Sum-rule bounds on the polarizability of trans-HAsAsH

HAsAsH is a chain H–As–As–H with dihedral angle τ (0° is cis), with its middle bond along z, lying in the yz plane when planar. It has As–H = 1.54 Å, As–As = 2.26 Å, ∠HAsAs = 93° and τ = 180°. Ĥ is the Coulomb Hamiltonian of 8 electrons (60 more are frozen) in 8 orbitals: 12bu² 12ag² 13ag² 5au² of Hartree–Fock (RHF) in aug-cc-pVDZ, and the 4 virtual combinations spanning their coupled response to an electric field along z. Its rounded integrals define a finite-basis problem, not the continuum one. Energies are in Eh, with totals counted from E(RHF) = −4469.494 Eh. The Fock levels are 12bu −0.471 (77% on As), 12ag −0.452 (57% on As), 13ag −0.356 (94% on As), 5au −0.327 (100% on As), v₁ −0.009, v₂ 0.110, v₃ 0.217 and v₄ 0.296. Percentages are uncertified weights of orbitals on sets of like atoms and, below, of vectors in excitations i → a of the RHF determinant (only the largest are listed).

ψ is the lowest of 480 ¹Ag states (in C₂h). An excited state n, at ω above it, has strength s = |⟨n|Z|ψ⟩|², where Z sums the electrons' coordinates. Bound α_zz = 2Σs/ω in atomic units, from the sums m_k = Σsωᵏ, which are expectation values in ψ, and a sharp floor under ω. Bounds are rounded outwards. Widths are taken from the printed bounds; other table entries, intermediate steps and diagnostics use unrounded values.

Z takes ψ into 444 excited ¹Bu states, as 39% 13ag → v₂, 32% 5au → v₁ and 8.5% 12ag → v₃. The lowest (88% 5au → v₁) has ω ≥ Δ = 0.190. Both ψ and Δ come from an untimed diagonalization, and are then verified. The sums are m₀ = 13.2450, m₁ = 4.29689, m₂ = 1.48878 and m₃ = 0.559589. Putting every ω at Δ gives Unsöld's α_zz ≤ 2m₀/Δ = 26.490/0.190 ≈ 140. The mean is a₁ = m₁/m₀ = 0.32442, so by convexity α_zz ≥ 26.490/0.32442 ≈ 81.6. With the variance b₁² = m₂/m₀ − a₁² ≈ 0.00716, the worst case is a 2×2 matrix with elements a₁, b₁ and a* that has one level at Δ. That needs a* = 0.190 + 0.00716/(0.32442 − 0.190) ≈ 0.2433, so α_zz ≤ 26.490/(0.32442 − 0.00716/0.2433) < 89.9. From m₃ the true element is a₂ ≈ 0.4836, and 26.490/(0.32442 − 0.00716/0.4836) ≈ 85.5 is a lower bound again. In general the sums through m_2k fix k Lanczos steps, and α_zz = 2m₀/(a₁ − b₁²/(a₂ − b₂²/…)). As the derivatives of 1/ω alternate in sign, this is too low when cut off after a_k (Gauss), and too high when closed by the a* that puts a pole at Δ (Radau):
k | a_k | b_k | a* | α_zz ≥ | ≤ | width/middle
1 | 0.3244 | 0.08460 | 0.2433 | 81.6 | 89.9 | 9.7%
2 | 0.4836 | 0.2924 | 0.5457 | 85.5 | 87.6 | 2.4%
3 | 0.8915 | 0.3653 | 0.5758 | 86.58 | 87.09 | 0.59%
4 | 1.156 | 0.6289 | 0.8719 | 86.78 | 86.96 | 0.21%
5 | 1.295 | 0.6400 | 1.157 | 86.874 | 86.936 | 0.071%
6 | 1.541 | 0.6343 | 1.238 | 86.914 | 86.932 | 0.021%

The 6 steps take 1 ms. At k = 2, Gauss puts the rounded strengths 11.16 at 0.288 and 2.08 at 0.520, and Radau 2.53 at 0.190, 10.53 at 0.348 and 0.18 at 0.815. The uncertified spectrum's main lines are 1.46 at 0.190 (88% 5au → v₁), 6.53 at 0.289 (81% 13ag → v₂) and 3.76 at 0.380 (83% 12ag → v₂). Radau's pole at Δ gives 30% of its bound, and the real level 18% of α_zz. The upper side has 32% of the unrounded slack. The oscillator strengths sum to 2m₁ = 8.59, against 8 active electrons, and Kirkwood's continuum formula 4m₀²/8 = 87.72 is no lower bound here: it exceeds the upper one.

For comparison, coupled Hartree–Fock with all electrons and all of aug-cc-pVDZ gives α_zz = 103 (uncertified). At a frequency ν < 0.190, 2/ω becomes 1/(ω − ν) + 1/(ω + ν). At k = 6, the ν² coefficient of α_zz lies in [1133.0, 1139.8], and α_zz(ν) in:
ν | k = 1 | k = 2 | k = 6
0.057 | [84.2, 94.9] | [88.8, 91.9] | [90.807, 90.856]
0.11 | [92.2, 114.5] | [99.1, 107.8] | [104.28, 104.64]
0.17 | [112, 262] | [128, 214] | [162, 180]

Changing As–As from 2.26 Å, with new orbitals:
As–As | Δ | m₀ | a₁ | b₁ | α_zz at k = 1 | at k = 6
2.00 Å | 0.222 | 12.64 | 0.3487 | 0.0769 | [72.4, 77.4] | [75.7546, 75.7625]
2.60 Å | 0.176 | 11.61 | 0.2958 | 0.100 | [78.5, 90.4] | [86.8781, 86.8858]

So α_zz is higher at 2.26 Å than at any other value shown.